Band minimum with Rashba spin–orbit coupling, in a hexagonal lattice with plane group p6

A spin-½ particle in the infinite plane has H = p² + 0.5 p₁σy − 0.5 p₂σx + V, where p₁ and p₂ are the components of −i∇ along ∇x and across it (on the side of ∇y), and

V = −0.3 C₁ + 0.1 C₂
C₁ = cos x + cos y + cos(x − y)
C₂ = cos(3x − 2y) + cos(2x + y) + cos(x − 3y)

The coordinates are the phases bᵢ·r of the cell's reciprocal basis, so ∇² = ∂x² + ∂x∂y + ∂y², with energies in units of ħ²b₁²/2m. Reciprocal vectors G = (h, j) have integer entries, and |G|² = h² + hj + j². Bound its least energy E₁ over all Bloch vectors.

Bounds are rounded outwards (lower ones down, upper ones up), and squared distances are rounded up. Percentages come from the printed numbers.

Term by term V ≥ −(0.3×3 + 0.1×3) = −1.2, and subdividing the cell proves V ≥ v = −0.728. First bound E₀, the least energy of p² + V, whose eigenfunction is positive and so fully symmetric.

function | t = p² | mean square
f₁ = 1 | 0 | 1
f₂ = cos x + cos y + cos(x − y) | 1 | 3/2
f₃ = cos(2x − y) + cos(x − 2y) + cos(x + y) | 3 | 3/2
f₄ = cos 2x + cos 2y + cos(2x − 2y) | 4 | 3/2
f₅ = cos(3x − y) + cos(2x − 3y) + cos(x + 2y) | 7 | 3/2
f₆ = cos(3x − 2y) + cos(2x + y) + cos(x − 3y) | 7 | 3/2
f₇ = cos 3x + cos 3y + cos(3x − 3y) | 9 | 3/2
f₈ = cos(4x − 2y) + cos(2x − 4y) + cos(2x + 2y) | 12 | 3/2
f₉ = cos(4x − 3y) + cos(3x + y) + cos(x − 4y) | 13 | 3/2

C₁f₁ = f₂
C₂f₁ = f₆
Vf₁ = −0.3 f₂ + 0.1 f₆
C₁f₂ = (3/2) f₁ + f₂ + f₃ + (1/2) f₄
C₂f₂ = (1/2) f₃ + (1/2) f₄ + (1/2) f₅ + (1/2) f₇ + (1/2) f₈ + (1/2) f₉
Vf₂ = −0.45 f₁ − 0.3 f₂ − 0.25 f₃ − 0.1 f₄ + 0.05 f₅ + 0.05 f₇ + 0.05 f₈ + 0.05 f₉

Orthogonal to f₁ and f₂, p² + V ≥ t + v ≥ 3 − 0.728 = 2.272. So E = −0.165 is a lower bound if the Schur complement of p² + V − E on f₁ and f₂ is nonnegative. Each other function lowers that by at most the product of its couplings over t + v − E, which leaves [[a, b], [b, c]], with
a = 0.165 − 0.015/6.437 ≥ 0.1626
c = 1.2975 − 0.09375/2.437 − 0.015/3.437 − 0.00375/6.437 − 0.00375/8.437 − 0.00375/11.437 − 0.00375/12.437 ≥ 1.253
b = −0.45
As a > 0 and ac ≥ b², E₀ ≥ −0.165. From above, f₁ + u f₂ has energy (−0.9 u + 1.05 u²)/(1 + 1.5 u²), and u = 0.35 gives E₀ ≤ −0.157. More functions give −0.16283 ≤ E₀ ≤ −0.16282.

Without V the least energy is min [p² − 0.5 |p|] = −0.0625, so E₁ ≥ −0.7905. Multiplying the minimizing spinor plane wave by that eigenfunction gives E₁ ≤ E₀ − 0.0625 ≤ −0.2253. Completing squares, H = (p₁ + 0.25σy)² + (p₂ − 0.25σx)² − 0.125 + V. A gauge field, even a matrix one, can't bring the kinetic energy below that of the spinor's modulus, so this diamagnetic inequality gives E₁ ≥ E₀ − 0.125 ≥ −0.2879. Or give a share s of p² to the spin terms and the rest to V, and add the two parts' least energies. These rows include the best of s = 0.1, 0.2, …, 0.9:

s | spin part ≥ | lattice part ≥ | E₁ ≥
0.2 | −0.3125 | −0.2028 | −0.5153
0.4 | −0.1563 | −0.2608 | −0.4171
0.6 | −0.1042 | −0.3460 | −0.4502

V's symmetries, with the spin turned to match, and time reversal leave 1/6 of the zone, a triangle with corners Γ = (0, 0), K′ = (2/3, −1/3) and K = (1/3, 1/3). Keep 146 spinor waves, and use H ≥ p² − 0.5 |p| − 0.728 on the rest, with |p| ≥ |G| − max |k|, in a Schur complement at energy 0.4, to get a lower matrix. Cut the domain into cells, and let μ be the lower matrix's least eigenvalue at k, which is at most the lowest band there. For any point c, μ − |k − c|² is concave in k, so its least value at the corners bounds the whole cell. With rounded entries, eight triangles give E₁ ≥ −0.2695:

corners | μ there | c | squared distance to c | least difference
Γ, (1/6, −1/12), (1/6, 1/6) | −0.2143, −0.2412, −0.2486 | (0.17, 0.06) | 0.0427, 0.0211, 0.0111 | −0.2623
(1/6, −1/12), (1/3, −1/6), (1/6, 1/6) | −0.2412, −0.2486, −0.2486 | (0.25, 0) | 0.0209, 0.0209, 0.0209 | −0.2695
(1/6, 1/6), (1/4, 0), (1/3, 1/12) | −0.2486, −0.2485, −0.2406 | (0.22, 0.08) | 0.0058, 0.0049, 0.0133 | −0.2544
(1/6, 1/6), (1/3, 1/12), K | −0.2486, −0.2406, −0.2161 | (0.22, 0.22) | 0.0086, 0.0161, 0.0386 | −0.2572
(1/4, 0), (1/3, −1/6), (1/3, 1/12) | −0.2485, −0.2486, −0.2406 | (0.33, −0.06) | 0.0052, 0.0111, 0.0211 | −0.2617
(1/3, −1/6), (1/2, 0), (1/3, 1/12) | −0.2486, −0.2182, −0.2406 | (0.33, −0.06) | 0.0111, 0.0427, 0.0211 | −0.2617
(1/3, −1/6), K′, (1/2, 0) | −0.2486, −0.2161, −0.2182 | (0.44, −0.16) | 0.0122, 0.0422, 0.0388 | −0.2608
(1/3, 1/12), (1/2, 0), K | −0.2406, −0.2182, −0.2161 | (0.33, 0.16) | 0.0057, 0.0273, 0.0307 | −0.2468

Ritz's value at about (0.305, −0.152), found by the bisection below, gives E₁ ≤ −0.248857. The slack is the distance to the best upper bound, as a share of E₀ − E₁ ≈ 0.0860. Now bisect the worst cell repeatedly, each half keeping its parent's bound if that is better. Here the corner values and distances aren't rounded.

method | E₁ ≥ | slack | time
diamagnetic | −0.2879 | 45% | –
sharing, s = 0.4 | −0.4171 | 196% | –
one triangle | −0.3266 | 90% | 21 ms
eight triangles | −0.2694 | 24% | 0.2 s
30 triangles | −0.2513 | 2.8% | 0.9 s
120 triangles | −0.248934 | 0.090% | 3.5 s
500 triangles | −0.248859 | 0.0023% | 14 s

So −0.248859 ≤ E₁ ≤ −0.248857. At Γ the band is at least −0.2143, so the minimum isn't there. The spin terms gain between 1.37 and 1.38 times what they do without V. At other couplings:

spin–orbit terms times | E₀ − E₁ | without V | a near-best k
0.5 | [0.0211, 0.0212] | 0.0156 | (0.14, −0.05)
1 | [0.0860, 0.0861] | 0.0625 | (0.30, −0.15)
1.5 | [0.1981, 0.1983] | 0.1406 | (0.25, 0.25)